The best shape of cluster for the t–J model on the triangular bilayer at n = 5/6

Spin-½ electrons move on an infinite two-dimensional lattice with sites A and B in each cell, and the operators c are projected so that no site is doubly occupied. Each cell's bonds, with the far end's cell offset in brackets, are of two types:
  α: A–A(1,0), B–B(1,0), A–A(0,1), B–B(0,1), A–A(1,1), B–B(1,1), with t = −1, J = 0.2
  β (between the layers): A–B, with t = −1.5, J = 0.45
Each site has seven bonds.

  H = Σ_bonds [−t T_ij + J(S_i·S_j − (1/4) n_i n_j)],

with T_ij = Σ_σ (c†_iσ c_jσ + h.c.), n_i = n_i↑ + n_i↓ and S_i the spin at i. There are n = 5/6 electrons per site, or 5/3 per cell, and e is the ground-state energy per site.

Which of these clusters of seven sites gives the highest lower bound on e? Sites are named by position, so B10 is site B of cell (1,0).
  (a) A00 B00 A01 A12 A21 A22 A33
  (b) A00 B00 A01 B11 B12 A21 B21
  (c) A00 B00 A01 A02 A10 A12 A21
  (d) A00 B00 A01 A02 A12 A13 A23
  (e) A00 B00 A01 A02 A10 A11 A21
  (f) A00 A01 A10 A11 B11 A12 A21
  (g) A00 B00 A01 B01 A02 A11 B11
  (h) A00 B00 A01 B01 A10 B10 A11
  (i) A00 B00 A01 B01 A10 A11 B11

Bounds are rounded outwards (lower ones down, upper ones up). Gaps come from the printed numbers.

Averaging a ground state over the lattice's symmetries keeps its energy and gives equivalent terms equal means. All sites are equivalent. So if a cluster operator h has the same total coefficient, for each type of term, as one cell of H − μ Σ n_i, then 2e − (5/3)μ = ⟨h⟩, which is at least the lowest level λ of h over all sectors of particle number and Sᶻ. Each bound has its own best μ, and a cluster's means refer to a mixture of the lowest states of h with the right density. A cell has six α bonds and one β bond, so with the sites numbered as listed, equal weights are:
cluster | bonds | shape | weight of a bond (α, β) | of a site
(a) | α 13 34 46 56 67, β 12 | tree | 6/5, 1 | 2/7
(b) | α 13 24 45 47, β 12 67 | tree | 3/2, 1/2 | 2/7
(c) | α 13 15 34 36 46 57, β 12 | triangle, four dangling sites | 1, 1 | 2/7
(d) | α 13 34 35 45 46 56 57 67, β 12 | three triangles, two dangling sites | 3/4, 1 | 2/7
(e) | α 13 15 16 34 36 56 57 67, β 12 | three triangles, two dangling sites | 3/4, 1 | 2/7
(f) | α 12 13 14 24 26 34 37 46 47, β 45 | four triangles, one dangling site | 2/3, 1 | 2/7
(g) | α 13 16 24 27 35 36 47, β 12 34 67 | two triangles, three 4-rings, one dangling site | 6/7, 1/3 | 2/7
(h) | α 13 15 17 24 26 37 57, β 12 34 56 | two triangles, two 4-rings | 6/7, 1/3 | 2/7
(i) | α 13 15 16 24 27 36 47 56, β 12 34 67 | three triangles, three 4-rings | 3/4, 1/3 | 2/7

Upper bounds come from trial states. Uncorrelated sites, filled at random, have energy −55/384. A Fermi sea with one fixed spin direction on each site (a net spin of 0.03 per site) gives e ≤ −0.8046. Separate strips holding 5/7 of the bonds, in matrix-product states of bond dimension 120, give e ≤ −0.8774. A gap is the distance from a lower bound to −0.8774, relative to the energy −55/384 + 0.8774 ≈ 0.7342 gained over the uncorrelated sites.

Each bound is at its best μ. N lists the particle numbers in one optimal mixture, with uncertified probabilities.
cluster | equal weights | optimized weights | gap | N | seconds
(a) | −1.6958 | −1.6013 | 99% | 5 (0.17), 6 (0.83) | 0.3
(b) | −1.8123 | −1.5723 | 95% | 5 (0.17), 6 (0.83) | 0.4
(c) | −1.6325 | −1.4689 | 81% | 5 (0.163), 6 (0.835), others (0.002) | 0.6
(d) | −1.4831 | −1.4030 | 72% | 5 (0.17), 6 (0.83) | 1
(e) | −1.5176 | −1.3770 | 68% | 5 (0.17), 6 (0.83) | 0.9
(f) | −1.4412 | −1.3263 | 61% | 5 (0.17), 6 (0.83) | 0.3
(g) | −1.3778 | −1.3106 | 59% | 5 (0.17), 6 (0.83) | 0.4
(h) | −1.4348 | −1.3220 | 61% | 5 (0.17), 6 (0.83) | 0.4
(i) | −1.3216 | −1.2765 | 54% | 5 (0.17), 6 (0.83) | 0.3

Cluster (i) is best either way. Here a cluster with more bonds always gives the better optimized bound. Reweighting helps (b) most, by 0.2400.

The weights of (a), at μ = 5.3, round to
  h = 1.11 T_13 + 1.43 T_34 + 1.77 T_46 + 1.69(T_56 + T_67)/2 + 1.5 T_12 + 0.29 S_1·S_3 + 0.16 S_3·S_4 + 0.25 S_4·S_6 + 0.5(S_5·S_6 + S_6·S_7)/2 + 0.45 S_1·S_2 − 0.5 n_1 n_3 − 0.05 n_3 n_4 − 0.43 n_4 n_6 + 0.68(n_5 n_6 + n_6 n_7)/2 − 0.1125 n_1 n_2 − 1.34 n_1 − 0.98 n_2 − 1.51 n_3 − 2.16 n_4 − 1.57(n_5 + n_7)/2 − 3.04 n_6.
With 0, 1, 2, … electrons the lowest levels are about 0.00, −4.91, −8.19, −10.59, −11.59, −12.034, −12.036, −11.79. The proved minimum gives e ≥ [−12.0365 + 5.3 × 5/3]/2 ≥ −1.6016. A separate certificate, not shown, has less rounded coefficients, and its own minimum over all particle numbers gives −1.6013.

The weights of (g), at μ = 5.02, round to
  h = 2.14(T_13 + T_36)/2 + 1.01 T_16 + 1.76(T_24 + T_47)/2 + 0.72 T_27 + 0.37 T_35 + 0.96(T_12 + T_67)/2 + 0.54 T_34 + 0.63(S_1·S_3 + S_3·S_6)/2 + 0.32 S_1·S_6 + 0.14(S_2·S_4 + S_4·S_7)/2 + 0.07 S_2·S_7 + 0.04 S_3·S_5 + 0.25(S_1·S_2 + S_6·S_7)/2 + 0.2 S_3·S_4 − 0.3(n_1 n_3 + n_3 n_6)/2 − 0.33 n_1 n_6 + 0.03(n_2 n_4 + n_4 n_7)/2 + 0.25 n_2 n_7 + 0.05 n_3 n_5 − 0.05(n_1 n_2 + n_6 n_7)/2 − 0.0625 n_3 n_4 − 2.58(n_1 + n_6)/2 − 3.6(n_2 + n_7)/2 − 1.89 n_3 − 1.68 n_4 − 0.29 n_5.
The levels are about 0.00, −3.27, −6.18, −8.54, −10.67, −10.988, −10.990, −10.971. The proved minimum gives e ≥ [−10.9897 + 5.02 × 5/3]/2 ≥ −1.3116. A separate certificate with less rounded coefficients gives −1.3106.

For (i), at μ = 4.92, h is the sum over rows of the coefficient times the average of the operators.
operators | equal share | mean at equal shares (uncertified) | optimized coefficient, rounded
T_ij on α bonds, total 6:
  T_13, T_36 | 1/4 | −0.41 | 2.13
  T_15, T_56 | 1/4 | −0.43 | 1.04
  T_16 | 1/8 | −0.56 | 0.86
  T_24, T_47 | 1/4 | −0.14 | 1.24
  T_27 | 1/8 | −0.16 | 0.73
T_ij on β bonds, total 1.5:
  T_12, T_67 | 2/3 | −0.17 | 1.01
  T_34 | 1/3 | −0.13 | 0.49
S_i·S_j on α bonds, total 1.2:
  S_1·S_3, S_3·S_6 | 1/4 | 0.07 | 0.44
  S_1·S_5, S_5·S_6 | 1/4 | 0.09 | 0.22
  S_1·S_6 | 1/8 | 0.02 | 0.32
  S_2·S_4, S_4·S_7 | 1/4 | 0.01 | 0.15
  S_2·S_7 | 1/8 | −0.54 | 0.07
n_i n_j on α bonds, total −0.3:
  n_1 n_3, n_3 n_6 | 1/4 | 0.55 | −0.39
  n_1 n_5, n_5 n_6 | 1/4 | 0.55 | −1.07
  n_1 n_6 | 1/8 | 0.43 | −0.34
  n_2 n_4, n_4 n_7 | 1/4 | 0.83 | 1.1
  n_2 n_7 | 1/8 | 0.82 | 0.4
S_i·S_j on β bonds, total 0.45:
  S_1·S_2, S_6·S_7 | 2/3 | −0.06 | 0.33
  S_3·S_4 | 1/3 | −0.53 | 0.12
n_i n_j on β bonds, total −0.1125:
  n_1 n_2, n_6 n_7 | 2/3 | 0.64 | −0.1125
  n_3 n_4 | 1/3 | 0.76 | 0
n_i, total −9.84:
  n_1, n_6 | 2/7 | 0.71 | −2.04
  n_2, n_7 | 2/7 | 0.91 | −4.45
  n_3 | 1/7 | 0.83 | −1.43
  n_4 | 1/7 | 0.92 | −2.32
  n_5 | 1/7 | 0.83 | 0.4
The levels are about 0.00, −3.21, −6.13, −8.30, −10.24, −10.751, −10.756, −10.745. The proved minimum gives e ≥ [−10.7559 + 4.92 × 5/3]/2 ≥ −1.2780. A separate certificate with less rounded coefficients gives −1.2765. Equal weights let ⟨S_1·S_5⟩ exceed ⟨S_2·S_7⟩ by 0.63, and the optimum brings both to about −0.03.

The gap 0.3991 of (i) splits among the terms of H by the difference of their uncertified means:
term | coefficient per site | mean in the bound | in the best trial state | part of the gap
T_ij on α bonds | 3 | −0.3078 | −0.1520 | 0.467
T_ij on β bonds | 0.75 | −0.1891 | −0.2352 | −0.035
S_i·S_j on α bonds | 0.6 | −0.0251 | 0.0075 | 0.020
n_i n_j on α bonds | −0.15 | 0.6682 | 0.6839 | −0.002
S_i·S_j on β bonds | 0.225 | −0.2566 | −0.4813 | −0.051
n_i n_j on β bonds | −9/160 | 0.6791 | 0.6878 | −0.0005

Two shapes can share H, each adding its own λ. Pairing (i) with (f) gives −1.2713, with (e) −1.2750 and with (d) −1.2754, and pairing it with (a), (b), (c), (g) or (h) gains nothing at this precision.

Result: −1.2713 ≤ e ≤ −0.8774, a gap of 54%. The lower bound comes from pairing (i) with (f), by a separate certificate that is not shown. The best mean-field energy found, −0.8046, is too high by 0.0728 to 0.4667.

With J set to zero, the optimized bounds become (a) −1.2233, (b) −1.2222, (c) −1.2128, (d) −1.2015, (e) −1.1831, (f) −1.1533, (g) −1.1929, (h) −1.1923 and (i) −1.1908, so now (f) is best.